Casimir bounds for a Heisenberg magnet in a field on a triangle with a tail

Site i has spin sᵢ and spin vector Sᵢ (ħ = 1). Enclose the lowest eigenvalue E₀ of
  (a) H = S₁·S₂ + S₁·S₃ + S₂·S₃ + S₃·S₄ − (1/2)Σᵢ Sᵢᶻ, with all spins 1/2
  (b) H = 5S₁·S₂ + 2S₁·S₃ + 2S₂·S₃ + S₃·S₄ − 8Σᵢ Sᵢᶻ, with all spins 1

(a) Giving each term its own lowest eigenvalue, E₀ ≥ −4. Larger blocks can do better, and the addition of angular momenta solves some of them.

If the spins of two groups of sites add up to p ≥ q, the scalar product of their spin vectors is at least −q(p + 1). Two groups of sites whose spins add up to p and q have, at total spin S, a scalar product of at least [S(S+1) − p(p+1) − q(q+1)]/2. When a block's field μ equals one of its allowed values of S, S(S+1)/2 − μS is least there. Allowing single bonds to take shares of the field, write H as the sum of the left sides in
  (1/2)S₁·S₂ ≥ −(1/2)·(1/2)·(3/2) = −3/8
  (1/2)[S₁·S₂ − (S₁ + S₂)ᶻ] ≥ (1/2)[(2 − 2·(3/4))/2 − 1] = −3/8
  S₁·S₃ ≥ −(1/2)·(3/2) = −3/4
  S₂·S₃ ≥ −3/4
  (1/2)S₃·S₄ ≥ −3/8
  (1/2)[S₃·S₄ − (S₃ + S₄)ᶻ] ≥ −3/8
The shared terms add up: 1/2 + 1/2 = 1 for S₁·S₂, S₃·S₄. So E₀ ≥ −3.

Allowing stars (a site with some of its neighbours), write H as the sum of the left sides in
  (1/2)[S₁·S₂ − (S₁ + S₂)ᶻ] ≥ −3/8
  (1/2)[S₃·S₄ − (S₃ + S₄)ᶻ] ≥ −3/8
  (1/4)S₁·(S₂ + S₃) ≥ −(1/4)·(1/2)·2 = −1/4
  (1/4)S₂·(S₁ + S₃) ≥ −1/4
  (1/4)S₃·(S₁ + S₂) ≥ −1/4
  (1/2)S₃·(S₁ + S₂ + S₄) ≥ −(1/2)·(1/2)·(5/2) = −5/8
Here 1/2 + 1/4 + 1/4 = 1 for S₁·S₂; 1/2 + 1/2 = 1 for S₃·S₄; 1/4 + 1/4 + 1/2 = 1 for S₁·S₃, S₂·S₃. So E₀ ≥ −17/8 = −2.125.

Over all pairs of a group with total spin S, Σ Sᵢ·Sⱼ = [S(S+1) − Σ sᵢ(sᵢ+1)]/2. Allowing fully connected groups, write H as the sum of the left sides in
  (1/2)[S₁·S₂ − (S₁ + S₂)ᶻ] ≥ −3/8
  (1/2)[S₃·S₄ − (S₃ + S₄)ᶻ] ≥ −3/8
  (1/2)S₃·(S₁ + S₂ + S₄) ≥ −5/8
  (1/2)[S₁·S₂ + S₁·S₃ + S₂·S₃] ≥ (1/2)(3/4 − 3·(3/4))/2 = −3/8
Here 1/2 + 1/2 = 1 for S₁·S₂, S₃·S₄, S₁·S₃, S₂·S₃. So E₀ ≥ −7/4 = −1.75.

For an upper bound, take the state with
  the singlets S₁·S₂ = S₃·S₄ = −3/4
A bond between separate factors of the state gives ⟨Sᵢᶻ⟩⟨Sⱼᶻ⟩. This gives ⟨H⟩ = −3/4 − 3/4 = −3/2 = −1.5.

Hence −1.75 ≤ E₀ ≤ −1.5, a gap of 17% of the trial energy's depth below the spectrum's mean (at 0). Numerically (uncertified) E₀ ≈ −1.5000, so the lower bound has all of the slack.

(b) Term by term, E₀ ≥ −52.

Allowing single bonds to take shares of the field, write H as the sum of the left sides in
  6(−S₄ᶻ) ≥ −6
  5[S₁·S₂ − (S₁ + S₂)ᶻ] ≥ 5[(2 − 2·2)/2 − 1] = −10
  S₁·S₃ − (S₁ + S₃)ᶻ ≥ (2 − 2·2)/2 − 1 = −2
  S₁·S₃ − 2(S₁ + S₃)ᶻ ≥ (6 − 2·2)/2 − 4 = −3
  S₂·S₃ − (S₂ + S₃)ᶻ ≥ −2
  S₂·S₃ − 2(S₂ + S₃)ᶻ ≥ −3
  S₃·S₄ − 2(S₃ + S₄)ᶻ ≥ −3
Here −6 − 1·2 = −8 for S₄ᶻ; −5 − 1 − 1·2 = −8 for S₁ᶻ, S₂ᶻ; 1 + 1 = 2 for S₁·S₃, S₂·S₃; −1 − 1·2 − 1 − 1·2 − 1·2 = −8 for S₃ᶻ. So E₀ ≥ −29. Allowing stars gains nothing.

Allowing fully connected groups, write H as the sum of the left sides in
  (1/2)(−S₃·S₄) ≥ −1/2
  5(−S₄ᶻ) ≥ −5
  3[S₁·S₂ − (S₁ + S₂)ᶻ] ≥ 3[(2 − 2·2)/2 − 1] = −6
  (3/2)[S₃·S₄ − 2(S₃ + S₄)ᶻ] ≥ (3/2)[(6 − 2·2)/2 − 4] = −9/2
  S₁·S₂ + S₁·S₃ + S₂·S₃ − 2(S₁ + S₂ + S₃)ᶻ ≥ (6 − 3·2)/2 − 4 = −4
  S₁·S₂ + S₁·S₃ + S₂·S₃ − 3(S₁ + S₂ + S₃)ᶻ ≥ (12 − 3·2)/2 − 9 = −6
Here −1/2 + 3/2 = 1 for S₃·S₄; −5 − (3/2)·2 = −8 for S₄ᶻ; 3 + 1 + 1 = 5 for S₁·S₂; −3 − 1·2 − 1·3 = −8 for S₁ᶻ, S₂ᶻ; −(3/2)·2 − 1·2 − 1·3 = −8 for S₃ᶻ; 1 + 1 = 2 for S₁·S₃, S₂·S₃. So E₀ ≥ −26.

For an upper bound, take the state with
  S₁ and S₂ coupled to spin 1 up, with scalar product −1 and ⟨S₁ᶻ⟩ = ⟨S₂ᶻ⟩ = 1/2
  S₃ᶻ = S₄ᶻ = 1
The moments follow from a rule: if spins p and q are coupled to total spin S with Sᶻ = S, the first has the mean z component [S(S+1) + p(p+1) − q(q+1)]/(2S + 2). This gives ⟨H⟩ = 5·(−1) + 2·(1/2) + 2·(1/2) + 1 − 8·3 = −26. The bounds meet, so E₀ = −26.